Pairing of 12 active electrons in shells of a circular disc: quasi-spin bounds

Above eleven frozen levels, the model keeps five levels at ε = 0, 0.4, 2.3, 2.4, 3.6 (in model units), with room for 2, 2, 2, 2, 2 time-reversed pairs. Of the 12 electrons, one in level 4 and one in level 5 stay unpaired (seniority 2), and their fixed energy 6 is left out. With p_j pairs in level j, and S₊ = Σ S_j₊ creating a pair in any state,
H = 0.8 p₂ + 4.6 p₃ + 4.8 p₄ + 7.2 p₅ − G S₊S₋, G = 0.5.
Bound the lowest energy E in this sector.

Bounds are rounded outwards (lower ones down, upper ones up), and the terms that go into them to the safe side. Gaps come from the printed numbers, unless stated otherwise.

Blocking leaves Ω = 2, 2, 2, 1, 1 places for 5 pairs. The levels are quasi-spins 1, 1, 1, 1/2, 1/2, with S_j₊S_j₋ = p_j(Ω_j − p_j + 1). The Fermi sea p = (2, 2, 1, 0, 0) gives E ≤ 6.2 − 0.5·(2·1 + 2·1 + 1·2) = 3.2. The total quasi-spin is ≤ 4, so its Casimir gives S₊S₋ ≤ 5·4 = 20 and E ≥ 6.2 − 0.5·20 = −3.8. The state φ that attains 20 fills each level to 5/8, and has energy (5/8)·22.8 − 10 ≤ 4.250.

Schur complement. The state φ draws 5 of 8 places without replacement, so its energy variance is (5·3/7)·[118.48/8 − (22.8/8)²] ≤ 14.3304. Orthogonal to φ the quasi-spin is ≤ 3, so S₊S₋ ≤ 4·3 and H ≥ 6.2 − 0.5·12 = 0.2. The lower root of (4.25 − E)(0.2 − E) = 14.3304 gives E ≥ −2.069.

Pair vibrations (RPA). Close the lowest two levels, with four pairs and energy 1.6. Let b = S_j₋/√Ω_j above and S_j₊/√Ω_j below. Then b†b is at most the number of excitations and [b, b†] ≤ 1, so Bogoliubov's sum of squares for true bosons, if stable, still bounds H from below. Give the bosons the coupling 0.24, and bound the other 0.26 of G by the Casimir. The modes solve
2/z + 2/(z − 0.8) + 2/(4.6 − z) + 1/(4.8 − z) + 1/(7.2 − z) = 1/0.24.
At z = 3.4983 the left side is at most 0.571707 + 0.741208 + 1.815377 + 0.768227 + 0.270147 < 1/0.24, so this chemical potential is stable, and the roots below that are ≤ 0.2788 and 1.8881. Their shifts from the closed levels give the zero-point energy, and the extra pair counts at the chemical potential, so E ≥ 1.6 + 3.4983 − (0.2788 − 0) − (1.8881 − 0.8) − 0.26·20 ≥ −1.469.

Two-level pieces. Write H as a sum of four pieces, each with one step of the spectrum and a share of G, so that E is at least the sum of their minima. With q pairs above level k, a piece is tridiagonal in q, for two quasi-spins that Perron–Frobenius makes maximal.
k | piece | quasi-spins | q | lowest ≥
1 | 0.8 q − 0.025 S₊S₋ | 1, 3 | 3 to 5 | 2.0315
2 | 3.8 q − 0.415 S₊S₋ | 2, 2 | 1 to 4 | −1.0155
3 | 0.2 q − 0.02 S₊S₋ | 3, 1 | 0 to 2 | −0.2540
4 | 2.4 q − 0.04 S₊S₋ | 7/2, 1/2 | 0 to 1 | −0.6103
Piece 1 has diagonal (2.05, 2.85, 3.75) and off-diagonal −0.025·(√24, √20). Shifted by −2.0315, its pivots are 0.0185, 0.00769, 0.093 > 0.
Piece 3 has diagonal (−0.2, −0.08, 0.12) and off-diagonal −0.02·(√20, √24). Shifted by 0.2540, its pivots are 0.0540, 0.0259, 0.0027 > 0.
Piece 4 has diagonal (−0.6, 1.72) and off-diagonal −0.04·(√15). Shifted by 0.6103, its pivots are 0.0103, 0.00020 > 0.
Summing all four, E ≥ 0.151.

Barta. No off-diagonal element of H is positive, so E is at least the least local energy Hψ/ψ of any ψ > 0. With the amplitude Π x_j^p_j on each placement of the 5 pairs, Hψ/ψ = Σ 2ε_j p_j − G[5 + (Σ p_j/x_j)(Σ (Ω_j − p_j) x_j)]. For x = 1, 0.9, 0.4, 0.37, 0.23, the five lowest of the 22 fillings p and the highest are
(2, 2, 0, 1, 0): 6.4 − 0.5·(5 + 6.925·1.03) ≥ 0.333
(2, 2, 1, 0, 0): 6.2 − 0.5·(5 + 6.7223·1) ≥ 0.338
(0, 1, 2, 1, 1): 22 − 0.5·(5 + 13.1617·2.9) ≥ 0.415
(1, 0, 2, 1, 1): 21.2 − 0.5·(5 + 13.0506·2.8) ≥ 0.429
(2, 2, 0, 0, 1): 8.8 − 0.5·(5 + 8.5701·1.17) ≥ 1.286
(0, 2, 2, 1, 0): 15.6 − 0.5·(5 + 9.925·2.23) ≥ 2.033
So E ≥ 0.333.

The projected BCS state (S₁₊ + 0.87 S₂₊ + 0.32 S₃₊ + 0.3 S₄₊ + 0.17 S₅₊)⁵|blocked⟩/5! has a squared norm of about 0.293, the t⁵ coefficient of (1 + t)² (1 + 0.7569 t)² (1 + 0.1024 t)² (1 + 0.09 t) (1 + 0.0289 t). It has ⟨p⟩ ≈ 1.83, 1.78, 0.859, 0.390, 0.147 and, from unrounded values, Σ 2ε_j⟨p_j⟩ ≤ 8.30408 and ⟨S₊S₋⟩ ≥ 14.77009, so E ≤ 8.30408 − 0.5·14.77009 ≤ 0.9191. Barta's least and greatest local energies Hψ/ψ for a converged ψ > 0 (22 components, 20 ms) give 0.9057 ≤ E ≤ 0.9058, with ⟨p⟩ ≈ 1.83, 1.78, 0.861, 0.388, 0.139. That upper bound is a gain of 2.2942 on the sea, of which this projected state misses 0.58%.

The column G = 0.5 gives the gap from each lower bound above to 0.9058, as a share of that gain. The other two use their own gains, and retuned, unrounded bounds.
method | G = 0.125 | G = 0.5 | G = 2 | time
Casimir | 923% | 205% | 34% | <1 ms
Schur | 1302% | 130% | 2.9% | <1 ms
bosons | 31% | 104% | 23% | 0.1 s
two-level pieces | 112% | 33% | 2.0% | 70 ms
Barta | 67% | 25% | 1.5% | 40 ms